Which operators carry a lower bound: 4 electrons in 4 orbitals of cyclopropenone with its C4–H6 bond stretched to 2.40 Å

Cyclopropenone (C₃H₂O, SMILES O=C1C=C1, with its heavy atoms numbered from the left), with its C4–H6 bond stretched from 1.07 to 2.40 Å. Bond lengths in Å: C2–C3, C2–C4 1.43; C3–C4 1.35. We keep 4 electrons in 4 localized RHF/6-31G orbitals, and freeze the other 24. Filled in the mean field: 1 = σ(C4–H6), 2 = π(C2–C3–C4). Empty: 3 = π*(C3–C4), 4 = σ*(C4–H6).

Let a_p and b_p remove an up and a down electron from orbital p, and E_pq = a_p†a_q + b_p†b_q. Then H = Σ h_pq E_pq + ½ Σ (pq|rs) (E_pq E_rs − δ_qr E_ps) is defined by these rounded integrals, with h_pq = h_qp and (pq|rs) = (qp|rs) = (rs|pq). Any others are set to zero. That can drop small repulsion integrals, apart from their mean field, which we add to h. With that and the rounding, this H is only a model of the active space. Energies are in millihartree.
h11 = −1595, h22 = −1545, h33 = −1295, h44 = −1239, h14 = −227, h23 = 162
(11|11) = 466, (11|22) = 308, (11|33) = 371, (11|44) = 419, (22|22) = 432, (22|33) = 442, (22|44) = 272, (33|33) = 500, (33|44) = 316, (44|44) = 452
(12|12) = 19, (13|13) = 41, (14|14) = 136, (23|23) = 121, (24|24) = 7, (34|34) = 15
(11|14) = 87, (11|23) = −98, (22|14) = 74, (22|23) = 7, (33|14) = 108, (33|23) = −30, (44|14) = 2, (44|23) = −64
(12|13) = −27, (12|24) = 8, (12|34) = −14, (13|24) = −13, (13|34) = 20, (14|23) = −48, (24|34) = −8

E₀ is the lowest energy of this finite-basis H for 4 electrons with total spin 0. ⟨H⟩ is linear in the moments γ_pq = ⟨E_pq⟩ and Γ(pq|rs) = ⟨E_pq E_rs⟩ − δ_qr γ_ps, the spin-free one- and two-electron reduced density matrices (RDMs). As H is real, we can take the state to be real, with γ_pq = γ_qp and Γ(pq|rs) = Γ(rs|pq) = Γ(qp|sr). Minimizing ⟨H⟩ over all values of the moments that meet a chosen set of necessary conditions is a semidefinite program, and gives a lower bound (the variational 2-RDM method, or bootstrap).

Our operators are the excitations E_pq, the triplet excitations M_pq = √6 b_p†a_q, the singlet pairs S_pq = b_q a_p + b_p a_q, the triplet pairs T_pq = √6 a_q a_p, the hole pairs S† and T†, and c_p = √2 a_p and c†. The square roots only clear fractions. Averaging a state over all directions of its spin leaves γ and Γ unchanged, so we always do so, for trial states too. Then γ and Γ determine the averages of our operators' products. Normal ordering gives
⟨E_pq†E_rs⟩ = δ_pr γ_qs + Γ(qp|rs)
⟨M_pq†M_rs⟩ = 3δ_pr γ_qs − Γ(qp|rs) − 2Γ(qs|rp)
⟨S_pq†S_rs⟩ = Γ(pr|qs) + Γ(ps|qr)
⟨T_pq†T_rs⟩ = Γ(pr|qs) − Γ(ps|qr)
For holes, add 2δ_pq w_rs + 2δ_rs w_pq − δ_ps w_rq − δ_rq w_ps to each Γ(pq|rs), where w = δ − γ.

The N-representability conditions that we impose are:
- Sum rules, two for the number of electrons and one for the total spin: R = Σ γ_pp − 4, R_pq = Σ_r Γ(pq|rr) − 3γ_pq and V_pq = Σ_r Γ(pr|rq) are zero.
- Box bounds: 0 ≤ γ_pp ≤ 2, 0 ≤ Γ(pp|qq) ≤ 4, and any other γ is within ±1 and Γ within ±2.
- ⟨A†A⟩ ≥ 0 for each single operator A above.
- The square O†O has ⟨O†O⟩ ≥ 0 for every real combination O of the operators in a chosen basis, so that their moment matrix ⟨A†B⟩ is positive semidefinite. It has a block for each type of operator, and the constant 1 counts as type E. Complete blocks give the P (S, T), Q (S†, T†) and G (E, M) conditions.

This H is small enough to diagonalize, so we do that first. To make a trial state, we take the main kets of the exact lowest state, and optimize and round their amplitudes. This trial state, which we don't normalize, gives an upper bound. In its kets, pq creates the singlet pair a_p†b_q† + a_q†b_p†, and pp creates a_p†b_p†.
ψ = 200|11 22⟩ − 46|22 44⟩ − 30|11 33⟩ − 11|14 22⟩ − 9|12 34⟩ + 8|33 44⟩ − 7|22 33⟩ − 5|11 23⟩ + 3|14 33⟩ + 3|23 44⟩ + 2|14 23⟩
Its energy is U ≈ −4246.471, and its correlation energy, counted from its first ket, is 58. The orbitals hold 1.88, 1.94, 0.06 and 0.12 electrons. By the gap we mean U minus the lower bound, and by a gain or loss a rise or fall of the lower bound. We also use E₀ to judge our progress and decide when to stop.

We start with all 73 operators in the basis. The bound is then −4250.11, and the gap is 3.64. Adding the T1 and T2 conditions as well, ⟨O†O + OO†⟩ ≥ 0 for every cubic O, would leave 0.084. The question is which of our operators the bound needs, if we let the gap grow to a limit of about 17. Choices are made before rounding, and ties or very near ties are broken arbitrarily. Gains, losses and computed bounds follow from the rounded gaps, so a very small gain or loss shows as zero. Moments, matrix entries, weights and other diagnostics are each rounded from unrounded values, so they can disagree in the last digits, or show as zero when small. Numbers are computed in floating point unless they are called proved. Proved bounds are rounded outwards, and the windows between them come from the printed numbers, as do percentages. By the minimizer we mean the optimal moments, taken near their analytic centre if they aren't unique.

Leaving aside the smallest blocks:
block | operators | gap without it | gap with no other block
E | 17 | 74.8 | 45.6
M | 16 | 8.03 | 242.1
S | 10 | 5.06 | 497
S† | 10 | 4.97 | 490
T | 6 | 3.64 | 2692
T† | 6 | 3.64 | 2692

The dual solution is a certificate: it writes ⟨H⟩ as the bound plus nonnegative terms, such as weighted squares. A term's slack is its value in ψ, so the slacks add up to the gap and show where the bound, or ψ, falls short. In a tight certificate, an operator's square can therefore have a large weight only if the operator nearly annihilates ψ. A certificate's split into squares isn't unique, so squares that we quote in different places can come from different splits.

These are some of the certificate's main squares:
weight | operator | slack
152 | E23 − 0.67 E11 − 0.56 E44 + 1.34 + … | 0.56
84 | E14 − 0.87 E44 − 0.73 E11 + 1.57 + … | 0.53
79 | S33 − 0.22 S23 + 0.15 S22 + 0.12 S14 + … | 0.18
44 | S11† + 0.46 S14† − 0.29 S23† + 0.21 S44† + … | 0.10
41 | E21 − 0.72 E34 + 0.32 E43 + 0.25 E24 + … | 0.76
32 | M33 − 0.67 M11 + 0.36 M44 − 0.21 M23 + … | 0.76
28 | S44 − 0.53 S14 + 0.21 S11 − 0.04 S22 + … | 0.15
10 | M14 − 0.94 M23 − 0.31 M11 − 0.25 M41 + … | 0.04
The sum E11 + E44 counts the electrons in σ(C4–H6) and σ*(C4–H6) together, and that number fluctuates much less than its parts: its variance is 0.0045 in ψ, against 0.21 for E11 alone.
The sum E11 + E44 counts the electrons in σ(C4–H6) and σ*(C4–H6) together, and that number fluctuates much less than its parts: its variance is 0.0045 in ψ, against 0.20 for E44 alone.
To see why S33 and S22 go together, note that S33|11 33⟩ = S22|11 22⟩. These kets have amplitudes −30 and 200 in ψ, so they cancel in S33 + 0.15 S22. Its square averages to 0.0050 in ψ, against 0.094 for S33 alone.

We first remove the whole of blocks T†, c and c†, which leaves a gap of 3.64. We then try removing each operator in turn, and drop E13, E22, E42, M12, M13, M21, M22, M24, M31, M34, M42, M43, S12†, S13†, S24†, S34†, T12, T13, T24 and T34, which add little. That leaves a gap of 3.64. From here we remove one operator at a time. Removing an operator is like adding an infinite ε to its diagonal entry in the moment matrix. As ε grows, the bound falls at the rate Z, the operator's diagonal entry in the certificate's Gram matrix. But Z shrinks as other operators take over, at first over the range r = −Z/(dZ/dε). So Zr is a rough guide to the loss. It is usually too low, and far too low if the others can't take over fully. One extra solve gives Z and r for every operator, from the interior-point solver's Hessian on the central path at a barrier weight of gap/200. The first time, we try every removal by solving again. After that we try the four with the least Zr, five at random, and those that lost least when last tried. We take the one that loses least, and the tables show it with a random sample of the others that we tried.

Next we remove S24, which leaves a gap of 3.66.

With 38 operators left, the gap is 3.66. We try 10 removals, and show 7.
operator | Z | r | Zr | loss
1 | 438 | 0.0085 | 3.7 | 2.05
E12 | 3.3 | 0.027 | 0.089 | 0.23
E24 | 3.3 | 0.015 | 0.050 | 0.08
E31 | 0.17 | 1.0 | 0.17 | 0.32
S13 | 5.5 | 0.032 | 0.18 | 0.26
S14† | 16 | 0.0045 | 0.072 | 0.28
S23† | 15 | 0.0042 | 0.063 | 2.46
We remove E24, which moves an electron from σ*(C4–H6) to π(C2–C3–C4).
The new minimizer has Γ(12|34) = 0.073 (0.066 in ψ; coefficient −28 in ⟨H⟩, counting every term with this moment) and Γ(12|24) = 0.076 (0.083 in ψ; coefficient 16 in ⟨H⟩). For A = E21, B = E34, C = E24 and D = E31,
⟨A†A⟩ = γ11 + Γ(12|21) = 0.0534
⟨A†B⟩ = Γ(12|34) = 0.0733, ⟨B†B⟩ = γ44 + Γ(34|43) = 0.1122
⟨A†C⟩ = γ14 + Γ(12|24) = −0.0029, ⟨B†C⟩ = Γ(24|43) = 0.0033, ⟨C†C⟩ = γ44 + Γ(24|42) = 0.010
⟨A†D⟩ = Γ(12|31) = 0.041, ⟨B†D⟩ = γ14 + Γ(13|34) = −0.077, ⟨C†D⟩ = Γ(13|24) = 0.044, ⟨D†D⟩ = γ11 + Γ(13|31) = 1.82
So O = A − 0.7B + 0.6C − 0.07D has ⟨O†O⟩ = −0.0050, against 0.020 in ψ.

With 37 operators left, the gap is 3.74. We try 10 removals, and show 8.
operator | Z | r | Zr | loss
E12 | 3.4 | 0.024 | 0.082 | 0.21
E32 | 5.6 | 1.3 | 7.3 | 17.46
E43 | 8.3 | 0.013 | 0.11 | 0.29
M14 | 10 | 0.0068 | 0.068 | 1.85
S13 | 5.4 | 0.033 | 0.18 | 0.27
S14 | 19 | 0.0041 | 0.078 | 2.90
S23 | 12 | 0.0041 | 0.049 | 0.38
S23† | 16 | 0.0043 | 0.069 | 4.35
We remove E12, which moves an electron from π(C2–C3–C4) to σ(C4–H6).
The new minimizer has Γ(34|43) = −0.007 (0.005 in ψ; coefficient 15 in ⟨H⟩) and Γ(12|34) = 0.073 (0.066 in ψ; coefficient −28 in ⟨H⟩). For A = E21, B = E43, C = E34 and D = E12,
⟨A†A⟩ = γ11 + Γ(12|21) = 0.055
⟨A†B⟩ = Γ(12|43) = 0.005, ⟨B†B⟩ = γ33 + Γ(34|43) = 0.058
⟨A†C⟩ = Γ(12|34) = 0.073, ⟨B†C⟩ = Γ(34|34) = 0.026, ⟨C†C⟩ = γ44 + Γ(34|43) = 0.113
⟨A†D⟩ = Γ(12|12) = 0.018, ⟨B†D⟩ = Γ(12|34) = 0.073, ⟨C†D⟩ = Γ(12|43) = 0.005, ⟨D†D⟩ = γ22 + Γ(12|21) = 0.115
So O = A + B − 0.8C − 0.7D has ⟨O†O⟩ = −0.029, against 0.045 in ψ.

With 36 operators left, the gap is 3.95. We try 11 removals, and show 9.
operator | Z | r | Zr | loss
E31 | 0.14 | 1.1 | 0.15 | 0.26
E43 | 2.8 | 0.051 | 0.14 | 0.27
M11 | 16 | 0.034 | 0.54 | 1.10
M23 | 9.5 | 0.016 | 0.15 | 4.35
S13 | 5.6 | 0.034 | 0.19 | 0.29
S23 | 10 | 0.0056 | 0.056 | 0.49
S22† | 5.6 | 0.010 | 0.056 | 17.92
S23† | 13 | 0.0048 | 0.062 | 4.51
S44† | 2.1 | 0.27 | 0.57 | 0.71
We remove E31, which moves an electron from σ(C4–H6) to π*(C3–C4).
The new minimizer has Γ(12|34) = 0.076 (0.066 in ψ; coefficient −28 in ⟨H⟩) and Γ(34|43) = −0.009 (0.005 in ψ; coefficient 15 in ⟨H⟩). For A = E21, B = E34, C = E43 and D = E31,
⟨A†A⟩ = γ11 + Γ(12|21) = 0.0539
⟨A†B⟩ = Γ(12|34) = 0.0756, ⟨B†B⟩ = γ44 + Γ(34|43) = 0.113
⟨A†C⟩ = Γ(12|43) = 0.005, ⟨B†C⟩ = Γ(34|34) = 0.027, ⟨C†C⟩ = γ33 + Γ(34|43) = 0.06
⟨A†D⟩ = Γ(12|31) = 0.052, ⟨B†D⟩ = γ14 + Γ(13|34) = −0.087, ⟨C†D⟩ = Γ(13|43) = 0.01, ⟨D†D⟩ = γ11 + Γ(13|31) = 1.82
So O = A − 0.7B + 0.2C − 0.06D has ⟨O†O⟩ = −0.0070, against 0.022 in ψ.

With 35 operators left, the gap is 4.21. We try 12 removals, and show 6.
operator | Z | r | Zr | loss
E43 | 2.8 | 0.050 | 0.14 | 0.27
S11 | 2.0 | 0.54 | 1.1 | 3.37
S23 | 10 | 0.0058 | 0.058 | 0.53
S44 | 30 | 0.025 | 0.75 | 1.36
S14† | 11 | 0.0062 | 0.068 | 0.87
S23† | 13 | 0.0049 | 0.064 | 4.38
We remove E43, which moves an electron from π*(C3–C4) to σ*(C4–H6).
The new minimizer has Γ(34|34) = 0.040 (0.015 in ψ; coefficient 15 in ⟨H⟩) and Γ(34|43) = −0.013 (0.005 in ψ; coefficient 15 in ⟨H⟩). For A = E21, B = E34 and C = E43,
⟨A†A⟩ = γ11 + Γ(12|21) = 0.050
⟨A†B⟩ = Γ(12|34) = 0.073, ⟨B†B⟩ = γ44 + Γ(34|43) = 0.108
⟨A†C⟩ = Γ(12|43) = 0.003, ⟨B†C⟩ = Γ(34|34) = 0.040, ⟨C†C⟩ = γ33 + Γ(34|43) = 0.052
So O = A − 0.8B + 0.5C has ⟨O†O⟩ = −0.014, against 0.042 in ψ.

With 34 operators left, the gap is 4.48. We try 11 removals, and show 5.
operator | Z | r | Zr | loss
E21 | 43 | 0.12 | 5.2 | 5.27
M44 | 7.5 | 0.037 | 0.28 | 0.66
S13 | 5.7 | 0.033 | 0.19 | 0.27
S14 | 16 | 0.0057 | 0.091 | 2.88
S23 | 8.3 | 0.0069 | 0.057 | 0.44
We remove S13, which takes a singlet pair from σ(C4–H6) and π*(C3–C4). That makes M41 matter more: its loss rises from 1.56 to 2.49.
The new minimizer has Γ(34|43) = −0.010 (0.005 in ψ; coefficient 15 in ⟨H⟩) and Γ(14|33) = −0.020 (−0.007 in ψ; coefficient 216 in ⟨H⟩). For A = S34, B = S13 and C = S12,
⟨A†A⟩ = Γ(33|44) + Γ(34|43) = 0.0245
⟨A†B⟩ = Γ(13|34) + Γ(14|33) = −0.020, ⟨B†B⟩ = Γ(11|33) + Γ(13|31) = 0.042
⟨A†C⟩ = Γ(13|24) + Γ(14|23) = 0.212, ⟨B†C⟩ = Γ(11|23) + Γ(12|31) = −0.03, ⟨C†C⟩ = Γ(11|22) + Γ(12|21) = 1.83
So O = A + 0.4B − 0.1C has ⟨O†O⟩ = −0.0065, against 0.0059 in ψ.

With 33 operators left, the gap is 4.75. We try 13 removals, and show 9.
operator | Z | r | Zr | loss
E14 | 102 | 0.034 | 3.5 | 74.5
E34 | 21 | 0.16 | 3.4 | 5.42
M44 | 7.9 | 0.037 | 0.29 | 0.65
S23 | 7.0 | 0.0072 | 0.050 | 0.45
S11† | 39 | 0.025 | 1.0 | 20.84
S14† | 11 | 0.012 | 0.13 | 1.13
S22† | 5.6 | 0.011 | 0.062 | 17.91
S44† | 1.9 | 0.33 | 0.63 | 0.93
T23 | 2.4 | 0.011 | 0.026 | 3.99
We remove S23, which takes a singlet pair from π(C2–C3–C4) and π*(C3–C4). That makes S44† matter more: its loss rises from 0.93 to 33.0.
The new minimizer has Γ(24|34) = 0.089 (0.00 in ψ; coefficient −16 in ⟨H⟩), Γ(22|33) = 0.01, Γ(23|32) = 0.00 and Γ(44|44) = 0.11. For O = S23 − 0.6 S44,
⟨O†O⟩ = [Γ(22|33) + Γ(23|32)] + 0.72Γ(44|44) − 2.4Γ(24|34) = 0.010 + 0.079 − 0.214 = −0.125, against 0.083 in ψ.

With 32 operators left, the gap is 5.20. We try 15 removals, and show 8.
operator | Z | r | Zr | loss
E32 | 5.1 | 1.3 | 6.6 | 16.92
M11 | 16 | 0.038 | 0.61 | 1.13
M44 | 7.8 | 0.037 | 0.29 | 0.54
S11 | 1.6 | 0.70 | 1.1 | 2.92
S12 | 0.90 | 1.3 | 1.2 | 1.40
S22† | 8.7 | 0.013 | 0.11 | 18.36
T14 | 5.1 | 0.0071 | 0.036 | 3.98
T23 | 3.2 | 0.0090 | 0.029 | 3.98
We remove M44, which flips the spin in σ*(C4–H6).
The new minimizer has Γ(33|33) = 0.059 (0.047 in ψ) and Γ(44|44) = 0.109 (0.100 in ψ). For A = M44, B = M33 and C = M41,
⟨A†A⟩ = 3γ44 − 3Γ(44|44) = 0.052
⟨A†B⟩ = −Γ(33|44) − 2Γ(34|43) = −0.051, ⟨B†B⟩ = 3γ33 − 3Γ(33|33) = 0.034
⟨A†C⟩ = 3γ14 − 3Γ(14|44) = −0.38, ⟨B†C⟩ = −2Γ(13|34) − Γ(14|33) = 0.03, ⟨C†C⟩ = 3γ11 − 2Γ(11|44) − Γ(14|41) = 5.58
So O = A + 0.9B + 0.06C has ⟨O†O⟩ = −0.035, against 0.0064 in ψ.

With 31 operators left, the gap is 5.74. We try 14 removals, and show 7.
operator | Z | r | Zr | loss
E14 | 115 | 0.045 | 5.2 | 80.3
M11 | 23 | 0.082 | 1.9 | 76.8
M23 | 19 | 0.029 | 0.55 | 9.37
M41 | 1.1 | 0.93 | 1.0 | 2.92
S12 | 0.85 | 0.68 | 0.58 | 0.86
S34 | 30 | 0.053 | 1.6 | 0.86
S22† | 8.7 | 0.013 | 0.11 | 18.20
We remove S12, which takes a singlet pair from σ(C4–H6) and π(C2–C3–C4).
The new minimizer has Γ(33|44) = 0.002 (0.017 in ψ), Γ(13|24) = 0.10 (0.07 in ψ; coefficient −26 in ⟨H⟩), Γ(14|23) = 0.152 (0.119 in ψ; coefficient −96 in ⟨H⟩), Γ(11|22) = 3.61, Γ(12|21) = −1.80 and Γ(34|43) = 0.002. For O = S34 − 0.1 S12,
⟨O†O⟩ = [Γ(33|44) + Γ(34|43)] + 0.01[Γ(11|22) + Γ(12|21)] − 0.2[Γ(13|24) + Γ(14|23)] = 0.004 + 0.018 − 0.050 = −0.028, against 0.0030 in ψ.

Next we remove S34, which leaves a gap of 6.60.

With 29 operators left, the gap is 6.60. We try 12 removals, and show 6.
operator | Z | r | Zr | loss
E32 | 5.6 | 1.4 | 7.8 | 19.22
M14 | 13 | 0.052 | 0.68 | 5.63
S14 | 24 | 0.0077 | 0.18 | 2.65
S22 | 1.5 | 1.2 | 1.8 | 1.66
S22† | 8.1 | 0.012 | 0.10 | 17.66
T14 | 2.5 | 0.016 | 0.040 | 3.99
We remove S22, which takes a singlet pair from π(C2–C3–C4). That makes the constant matter more: its loss rises from 6.38 to 9.56.
The new minimizer has Γ(13|13) = −0.220 (−0.06 in ψ; coefficient 41 in ⟨H⟩), Γ(24|24) = −0.16 (0.00 in ψ; coefficient 7 in ⟨H⟩), Γ(11|11) = 1.86, Γ(12|12) = 0.07, Γ(14|14) = −0.43, Γ(22|22) = 1.92, Γ(23|23) = −0.32, Γ(33|33) = 0.055, Γ(34|34) = 0.032 and Γ(44|44) = 0.11. For O = S33 + 0.7 S44 + 0.3 S11 + 0.2 S22,
⟨O†O⟩ = 2Γ(33|33) + 0.98Γ(44|44) + 0.18Γ(11|11) + 0.08Γ(22|22) + 2.8Γ(34|34) + 1.2Γ(13|13) + 0.8Γ(23|23) + 0.84Γ(14|14) + 0.56Γ(24|24) + 0.24Γ(12|12) = 0.706 (diagonal) − 0.864 (cross terms) = −0.158, against 0.051 in ψ.

With 28 operators left, the gap is 8.26. We try 9 removals, and show 6.
operator | Z | r | Zr | loss
M41 | 1.4 | 1.7 | 2.4 | 10.98
S11 | 0.66 | 0.94 | 0.62 | 1.33
S14 | 36 | 0.012 | 0.43 | 1.40
S11† | 65 | 0.25 | 16 | 156.0
S23† | 22 | 0.030 | 0.66 | 247.8
T23 | 2.5 | 0.020 | 0.050 | 3.97
We remove S11, which takes a singlet pair from σ(C4–H6). That makes the constant matter more: its loss rises from 9.56 to 17.59.
The new minimizer has Γ(34|34) = −0.08 (0.01 in ψ; coefficient 15 in ⟨H⟩), Γ(13|13) = −0.20 (−0.06 in ψ; coefficient 41 in ⟨H⟩), Γ(11|11) = 1.85, Γ(14|14) = −0.43, Γ(33|33) = 0.06 and Γ(44|44) = 0.11. For O = S44 + 0.9 S33 + 0.3 S11,
⟨O†O⟩ = 2Γ(44|44) + 1.62Γ(33|33) + 0.18Γ(11|11) + 3.6Γ(34|34) + 1.2Γ(14|14) + 1.08Γ(13|13) = 0.22 + 0.10 + 0.33 − 0.29 − 0.52 − 0.22 = −0.38, against 0.078 in ψ.

With 27 operators left, the gap is 9.59. We try 9 removals, and show 5.
operator | Z | r | Zr | loss
E33 | 6.1 | 0.45 | 2.7 | 111.6
M11 | 30 | 0.11 | 3.3 | 76.8
M33 | 8.6 | 0.18 | 1.5 | 46.9
S14 | 21 | 0.0078 | 0.16 | 0.72
T14 | 2.3 | 0.025 | 0.058 | 3.97
We remove S14, which takes a singlet pair from σ(C4–H6) and σ*(C4–H6). That makes M14 matter more: its loss rises from 8.01 to 11.87.
The new minimizer has Γ(13|43) = −0.14 (0.00 in ψ; coefficient 40 in ⟨H⟩), Γ(11|44) = 0.03, Γ(14|41) = 0.02 and Γ(33|33) = 0.06. For O = S14 + 0.9 S33,
⟨O†O⟩ = [Γ(11|44) + Γ(14|41)] + 1.62Γ(33|33) + 3.6Γ(13|43) = 0.05 + 0.10 − 0.50 = −0.35, against 0.11 in ψ.

With 26 operators left, the gap is 10.31. We try 9 removals, and show 7.
operator | Z | r | Zr | loss
E34 | 20 | 0.19 | 3.8 | 3.20
M11 | 22 | 0.25 | 5.5 | 78.5
M14 | 21 | 0.50 | 11 | 11.87
S33 | 2.4 | 0.21 | 0.50 | 8.81
S44 | 1.3 | 0.39 | 0.51 | 8.81
S44† | 2.2 | 3.7 | 8.1 | 55.4
T23 | 2.5 | 0.024 | 0.060 | 3.99
We remove E34, which moves an electron from σ*(C4–H6) to π*(C3–C4).

Next we remove E21, which leaves a gap of 13.51.

Every removal that we try now would take the gap past our limit, so we stop. A check of all the removals shows that the cheapest, of T14, would raise it to 17.50. We end with these 24 operators, for which the bound is −4259.98 and the gap is 13.51:
Block E: 1, E11, E14, E23, E32, E33, E41, E44
Block M: M11, M14, M23, M32, M33, M41
Block S: S33, S44
Block S†: all but S12†, S13†, S24† and S34†
Block T: T14, T23

Losses don't add. Two operators that can stand in for each other lose more together than the sum, and two that need each other lose less. We try a random 40 of the 150 pairs that share an orbital or a block. These are the three that lose most relative to the sum, the two that lose least, and two more at random:
A | B | without A | without B | without both
1 | E11 | 18.7 | 17.2 | 19.3
E11 | M11 | 17.2 | 78.0 | 93.2
E32 | E41 | 19.0 | 34.3 | 171.3
E44 | S14† | 81.2 | 219.0 | 551
E44 | S44† | 81.2 | 55.0 | 390
M41 | S14† | 16.16 | 219.0 | 230.9
S11† | S23† | 226.3 | 248.1 | 365

For comparison, a greedy search upwards from an empty basis picks these, with the gap after each: E14, E23, E32 and E41 → 1876; E44 → 1534; E33 → 1257; E22 → 1049; the constant → 782; E13, E21, E34 and E43 → 408; E42 → 242.8; E31 → 132.7; E24 → 85.0; E12 → 45.6; S11, S22, S33 and S44 → 13.71; S14 → 11.90; M14, M23 and M41 → 9.15.

For a proof in whole numbers, we take the conditions that we chose, and leave out operators or split blocks wherever that loses little. We then search for whole numbers near their sum-of-squares certificate for 20⟨H⟩, by lattice reduction and simulated annealing, having found nothing good enough for ⟨H⟩, 2⟨H⟩, 4⟨H⟩ or 10⟨H⟩. Each Gram matrix Z below is given by its lower triangle. It is positive semidefinite, since in Gaussian elimination no pivot is negative, and a zero pivot has only zeros beside it, and so Σ Z_AB ⟨A†B⟩ ≥ 0.

1: 10171
E23: 3430 3620
E44: −5231 −1320 2772
E11: −4863 −1706 2489 2327
E14: 2780 −685 −1725 −1285 1845
E41: 304 −541 −273 −128 510 178
E32: 262 634 −36 −140 −289 −135 128
E33: 202 −468 −202 −82 413 147 −114 124
Pivots: 10171, 2463, 1.6, 0.10, 10, 0.21, 0.22, 1.6

M23: 1239
M11: 183 785
M14: 168 288 665
M33: −60 −70 −151 234
M41: 88 −95 −146 31 48
M32: −166 7 42 0 −28 29
Pivots: 1239, 758, 551, 199, 0.03, 0.04

S33: 32
S44: 32 32
Pivots: 32, 0

S11†: 1066
S14†: 1046 1043
S23†: −270 −270 952
S22†: 95 80 112 168
S44†: 206 199 −80 35 44
S33†: 205 200 −57 39 43 43
Pivots: 1066, 17, 882, 129, 0.03, 0.09

T14: 885
T23: −10 440
Pivots: 885, 440

Sum rules: −16441 R + 1810 R11 + 2960 R14 + 4350 R22 + 152 R23 + 5634 R33 + 1090 R44 + 746 V11 + 320 V14 − 366 V22 − 320 V23 − 206 V33 + 506 V44
Subtract the averages of all these from 20⟨H⟩. For example, these coefficients of 20⟨H⟩ split as follows:
γ14: −9080 = 3052 (E) + 1728 (M) − 4980 (S†) − 8880 (sum rules)
Γ(11|14): 3480 = −2826 (E) − 1158 (M) + 4184 (S†) + 3280 (sum rules)
Γ(11|23): −3920 = −3692 (E) − 380 (M) + 152 (sum rules)
Γ(12|21): 380 = 380 (sum rules)
Γ(14|14): 2720 = 1020 (E) + 876 (M) + 824 (S†)
Γ(14|22): 2960 = 2960 (sum rules)
Γ(23|23): 2420 = 1268 (E) + 996 (M) + 156 (S†)
Every moment cancels, and the remainder is −85209.
So E₀ ≥ −85209/20. The computed bound was −4259.98, so this shorter proof gives up 0.47.

With the trial state, we have proved −4260.45 ≤ E₀ ≤ −4246.47, a window of 13.98, or 24% of ψ's correlation energy. Our earlier diagonalization gave E₀ ≈ −4246.51, so the lower bound is off by 13.94 and the upper by 0.04.